Weighted clusters for the SU(3) Heisenberg model on a modulated honeycomb lattice, J = (1, 0.6)

SU(3) spins, each with three colours, sit on an infinite honeycomb lattice with a periodic pattern of couplings. Its 2D cell has six sites (A1 to A3, B, C1, C2), and B(0,−1) is B shifted by (0,−1) cells. Each cell's nine bonds form two symmetry classes:
class 1, J₁ = 1: A1–B, A2–B(0,−1), A3–B (making three-arm stars)
class 2, J₂ = 0.6: A1–C1, A1–C2(1,0), A2–C1, A2–C2, A3–C1(−1,1), A3–C2 (making a connected net)
H = Σ J Pᵢⱼ counts each bond once. Pᵢⱼ swaps two sites' colours. Bound the ground-state energy per site, e.

Bounds are rounded outwards (lower ones down, upper ones up). Unless stated otherwise, gaps and percentages come from the printed numbers.

Let p₁, p₂ be the means of ⟨P⟩ over each class. Then e = 0.5 p₁ + 0.6 p₂. The contents of Young diagrams with at most three rows show 3p₂ ≥ −2 on a three-arm star (C1, A1, A2, A3(1,−1)) and 3p₁ ≥ −2 on a three-arm star (B, A1, A3, A2(0,1)). Multiplying by 0.2 and 1/6 and summing gives e ≥ −0.7334.

Any state bounds e from above. These repeat a unit along the given cell vectors, perhaps with commuting or disjoint gates on top, so that interval arithmetic can evaluate them on the infinite lattice.
optimized unit | repeated by | e ≤
six unentangled spins | (1,0) (0,1) | 10⁻⁶
two 9-site clusters | (1,1) (1,−2) | −0.3967
two 9-site clusters joined by four 3-site and one 2-site gate | (1,1) (1,−2) | −0.4610

For Anderson's cluster bound, spread one cell's total couplings, 3 for p₁ and 3.6 for p₂, over the matching terms in a cluster, to make an operator W. Averaged over its symmetry copies, ⟨W⟩ = 6e in the ground state, so e ≥ λ/6 for its lowest eigenvalue λ. The weights can be tuned, and other terms added with weights that cancel over equivalent places, since neither changes that average. These are five of 38 clusters tried with tuned weights, each the best trade-off of bound and simplicity in its size range, except III, picked as a weaker contrast:
I, a class-2 bond with two of its four neighbours and one further site: A1, C1, B, C2(1,0), A3
II, a class-2 bond with its four neighbours and one further site: A1, C1, A2, B, C2(1,0), A3(1,−1), A3
III, C1 with its three neighbours and three further sites: C1, A1, A2, A3(1,−1), B, B(0,−1), B(1,−1)
IV, a class-2 bond with its four neighbours and three further sites: A1, C1, A2, B, C2(1,0), A3(1,−1), A3, C2, A2(0,1)
V, a hexagon with five of its six neighbours: A1, B, A3, C2, A2, C1, A2(0,1), A1(−1,0), A3(1,−1), C2(1,0), C1(−1,1)

The table has certified lower bounds on e, with the number of free weights in brackets. The gap is from a row's best bound to the best trial state's energy, relative to 0.8277, that state's depth below the infinite-temperature energy 11/30.
cluster | sites | bonds by class | equal weights | tuned weights | added pair terms | added three-site terms | gap | seconds
I | 5 | 2+2 | −0.8174 | −0.7139 (2) | −0.7139 (3) | −0.7139 (4) | 31% | 0.1
II | 7 | 2+4 | −0.8026 | −0.6965 (4) | −0.6760 (9) | −0.6728 (14) | 26% | 0.4
III | 7 | 3+3 | −0.7670 | none free | none free | none free | 37% | <0.1
IV | 9 | 3+6 | −0.6723 | −0.6267 (7) | −0.6179 (21) | −0.6096 (51) | 18% | 2
V | 11 | 3+8 | −0.6605 | −0.6110 (4) | −0.6021 (13) | not run | 17% | 8
On V, tuned weights close 25% of the gap from −0.6605 and added pair terms 4.5%. The 5 sites of I beat the 7 of III by 0.0531.

Number the sites of V from 1 to 11. Each row's terms share its weight evenly.
for | terms | equal weight | mean in a ground state of that W | tuned weight
p₁ | 1–2, 2–3 | 2 | −0.491 | 2.4
p₁ | 2–7 | 1 | −0.840 | 0.6
p₂ | 1–6, 3–4 | 0.9 | −0.227 | 1.6
p₂ | 1–10, 3–11 | 0.9 | −0.676 | 0.9
p₂ | 4–5, 5–6 | 0.9 | −0.575 | 0.7
p₂ | 4–8, 6–9 | 0.9 | −0.902 | 0.4
Equal weights let p₂ be −0.902 on 4–8 but −0.227 on the equivalent 1–6. Tuning gives these two terms the weights 0.20 and 0.80, and both means become −0.545 in a mixture of the tuned W's lowest states. For the Young diagrams [5,3,3], [4,4,3], [5,4,2], [6,3,2], [7,2,2], W's lowest levels are −3.6675, −3.6553, −3.5793, −3.5742, −3.3437, and no other sector goes below the least of them. With these rounded weights, interval Cholesky factorization proves W ≥ −3.6675, so e ≥ −0.6113. The table's −0.6110 comes from a separate certificate, with the weights tuned to seven decimals.

That optimum still tells apart operators that the lattice makes equivalent. Added terms equalize the sets (a), (b) and (c) in turn, each the best of up to four tried, using four of the nine further free weights.
set | added terms | mean just before its turn | weight
(a) | P on 1–5, 3–5 | 0.334 | 0.023
(a) | P on 1–9, 3–8 | 0.387 | 0.118
(a) | P on 5–8, 5–9 | −0.214 | −0.141
(b) | P on 2–4, 2–6 | 0.295 | 0.061
(b) | P on 2–10, 2–11 | 0.246 | −0.061
(c) | P on 4–9, 6–8 | 0.368 | −0.037
(c) | P on 5–10, 5–11 | 0.433 | 0.037
The six earlier weights are now 2.354, 0.646, 1.415, 1.027, 0.638, 0.52. With this rounding, W ≥ −3.6155, so e ≥ −0.6026, a gain of 0.0087. With unrounded weights, the three steps bring 95%, 2% and 3% of the gain. The table's −0.6021 comes from a separate certificate, with all 13 free weights tuned to seven decimals.

The best lower bound is the table's entry for V with added pair terms, whose certificate isn't printed. So −0.6021 ≤ e ≤ −0.4610, which is 0.4610 to 0.6021 below the unentangled state's 0.
uncertified mean | optimum of cluster V | best trial state | difference × coefficient in e
p₁ | −0.5623 | −0.5362 | 0.0131
p₂ | −0.5349 | −0.3216 | 0.1280
The last column adds up to 0.1411, which is cluster V's gap.

Retuning cluster IV, without added terms, at other values of J₂ gives these bounds, beside its uncertified means:
J₂ | e ≥ | p₁ | p₂
0 | −0.3334 | −0.67 | 0.27
0.2 | −0.4143 | −0.64 | −0.48
0.4 | −0.5170 | −0.61 | −0.54
0.8 | −0.7400 | −0.56 | −0.57
1 | −0.8555 | −0.55 | −0.58
1.4 | −1.0910 | −0.52 | −0.59
Used as a trial state at another J₂, the original ground state has energy e + (p₂)(J₂ − 0.6), which can't be below that row's bound. Since e ≤ −0.4610, J₂ = 1.4 gives p₂ ≥ (−1.0910 + 0.4610)/0.8 ≥ −0.788 and J₂ = 0 gives p₂ ≤ (−0.3334 + 0.4610)/(−0.6) ≤ −0.212.